An exciton in an anisotropic sheet

The reduced masses along x and y are 1 and 2. In effective atomic units H = ½p_x² + 0.25p_y² − 1/r. Enclose E, the lowest level with odd parity under x → −x and even parity under y → −y, in the 2D continuum.

Bounds are rounded outwards (lower ones down, upper ones up). Gaps and percentages come from the printed numbers.

Lowering every inverse mass to 0.5 leaves a Coulomb level with n = 3/2, so E ≥ −1/(2·0.5·1.5²) ≥ −0.4445. The kinetic energy contains 0.25(p_x² + p_y²) and 0.25p_x². Each can take part of the charge, as a Coulomb problem in 2 and 1 dimensions with n ≥ 3/2 and 1. Shares in the ratio 1.125 : 0.5 give E ≥ −1/3.25 ≥ −0.3077. From above, the trial function r e^(−λr) with n, abs(m) = 3/2, 1 has ⟨H⟩ = 0.4375λ² − (2/3)λ, and λ = 0.76 gives E ≤ −0.2539.

To prove E ≥ ε, show that H − ε has no negative eigenvalue. For a share t of the kinetic energy, write H − ε = [t(p² + λ²)/2 − 1/r] + W. The bracket is diagonal in the Sturmians, which are Coulomb functions with the common exponent λ and ⟨1/r⟩ = 1. Its entries are tλn − 1, with n = radial nodes + |m| + ½, so only the first few are negative. W is a sum of squares ‖Xψ‖². Projecting each Xψ on a few Sturmians can only lower it, and leaves a finite matrix (Bazley–Fox).

Take t = 0.5, λ = 1.05 and ε = −0.2757, so that W = 0.25p_x² + 0.000075. Drop the last term, which is positive. Let c₁ to c₉ be ψ's coefficients on (n, abs(m)) = (3/2, 1), (5/2, 1), (7/2, 1), (7/2, 3), (9/2, 1), (9/2, 3), (11/2, 1), (11/2, 3), (11/2, 5). The bracket is nonnegative on all others, and on these it gives
  −0.2125c₁² + 0.3125c₂² + 0.8375c₃² + 0.8375c₄² + 1.3625c₅² + 1.3625c₆² + 1.8875c₇² + 1.8875c₈² + 1.8875c₉².
Projected on n ≤ 9/2, the term in p_x² adds
  0.2925(c₁ + (25√3/78)c₂ − (7√6/312)c₃ − 0.4966c₄ − (3√10/104)c₅ − (3√70/104)c₆ − (√15/78)c₇ − (√70/78)c₈)²
  + 0.3786(c₂ + (9√2/20)c₃ + (√30/100)c₄ − (3√30/100)c₅ − 0.4347c₆ − (√5/25)c₇ − (√210/75)c₈)²
  + 0.4430(c₃ + (√15/45)c₄ + (7√15/45)c₅ + (√105/135)c₆ − (2√10/45)c₇ − 0.3036c₈)²
  + 0.3573(c₄ + (3√7/49)c₆ − (2√7/49)c₈ − (6√35/49)c₉)²
  + 0.4594(c₅ + (√7/21)c₆ + (√6/3)c₇ + (2√7/21)c₈)²
  + 0.1875(c₆ + (1/2)c₈ + (√5/10)c₉)²
  + 0.1313(c₇)²
  + 0.1313(c₈)²
  + 0.1313(c₉)².
The sum has the diagonal 0.0800, 0.781, 1.43, 1.27, 2.00, 1.66, 2.34, 2.16, 2.22. Eliminating c₉ down to c₁ gives the pivots 2.22, 2.16, 2.33, 1.65, 1.94, 1.24, 1.38, 0.712, 0.029. With no negative pivots, E ≥ −0.2757.

Now every square is projected on n ≤ N + 1 and abs(m) ≤ max abs(m) + 1. The upper bound is Rayleigh–Ritz's on n ≤ N, with its own λ, and both are checked in interval arithmetic.
N | max abs(m) | functions | λ | t | lower | upper | gap/binding | seconds, given λ
3/2 | 1 | 1 | 1 | 0.5 | −0.2638 | −0.2539 | 0.038 | 0.05
5/2 | 2 | 2 | 1 | 0.49 | −0.2630 | −0.2539 | 0.035 | 0.05
7/2 | 3 | 4 | 1.3 | 0.3 | −0.26108 | −0.26005 | 0.0040 | 0.05
11/2 | 5 | 9 | 1.5 | 0.23 | −0.26061 | −0.260438 | 6.6e-4 | 0.04
15/2 | 7 | 16 | 1.5 | 0.23 | −0.260536 | −0.260490 | 1.8e-4 | 0.04
21/2 | 10 | 30 | 2 | 0.13 | −0.2605099 | −0.2605007 | 3.5e-5 | 0.04
29/2 | 11 | 54 | 2 | 0.13 | −0.2605036 | −0.26050188 | 6.6e-6 | 0.06
41/2 | 13 | 98 | 2.5 | 0.083 | −0.26050227 | −0.26050205 | 8.4e-7 | 0.07
The binding energy obeys 0.26050205 ≤ −E ≤ 0.26050227, and relative gaps use its lower end. The earlier lower bounds fall short of the best upper one by 71% (heaviest mass), 18% (split charge) and 5.8% (the worked projection).

At N = 21/2 and ε = −0.2605099, W = 0.435p_x² + 0.185p_y² + 0.0005099. Without the term in p_x², the bound is −1.17; without p_y², the bound is −0.330.

Keeping only the lowest angular momenta, at N = 21/2 and the same λ, with t searched afresh:
max abs(m) | its weight in ψ at N = 41/2 (uncertified) | lower | upper
1 | 0.98196 | −0.2667 | −0.2539
3 | 0.01771 | −0.26064 | −0.26030
5 | 3.2e-4 | −0.260513 | −0.2604959
7 | 6.0e-6 | −0.2605100 | −0.2605006

The best Ritz function's moments (uncertified), with the first trial's in brackets, are ⟨1/r⟩ ≈ 0.521 (0.507), ⟨x²⟩ ≈ 6.87 (6.49), ⟨y²⟩ ≈ 1.40 (2.16), ⟨p_x²⟩ ≈ 0.412 (0.433) and ⟨p_y²⟩ ≈ 0.218 (0.144).

Varying the mass along y:
mass along y | binding at least | at most
0.6 | 0.19398 | 0.19400
1.4 | 0.24089 | 0.24090
2 | 0.26050 | 0.26051
2.8 | 0.27863 | 0.27864

The sector's lowest level of H + gp_y² is concave in g, and its slope is the mean ⟨p_y²⟩. So the chords between lower bounds at ±g and E ≤ −0.26050205 enclose that mean.
g | lower at g | lower at −g | mean ≥ | ≤
0.07 | −0.24696225 | −0.27821082 | 0.193 | 0.253
0.007 | −0.25899594 | −0.26204887 | 0.2151 | 0.2210
0.0008 | −0.26032812 | −0.26067695 | 0.2174 | 0.2187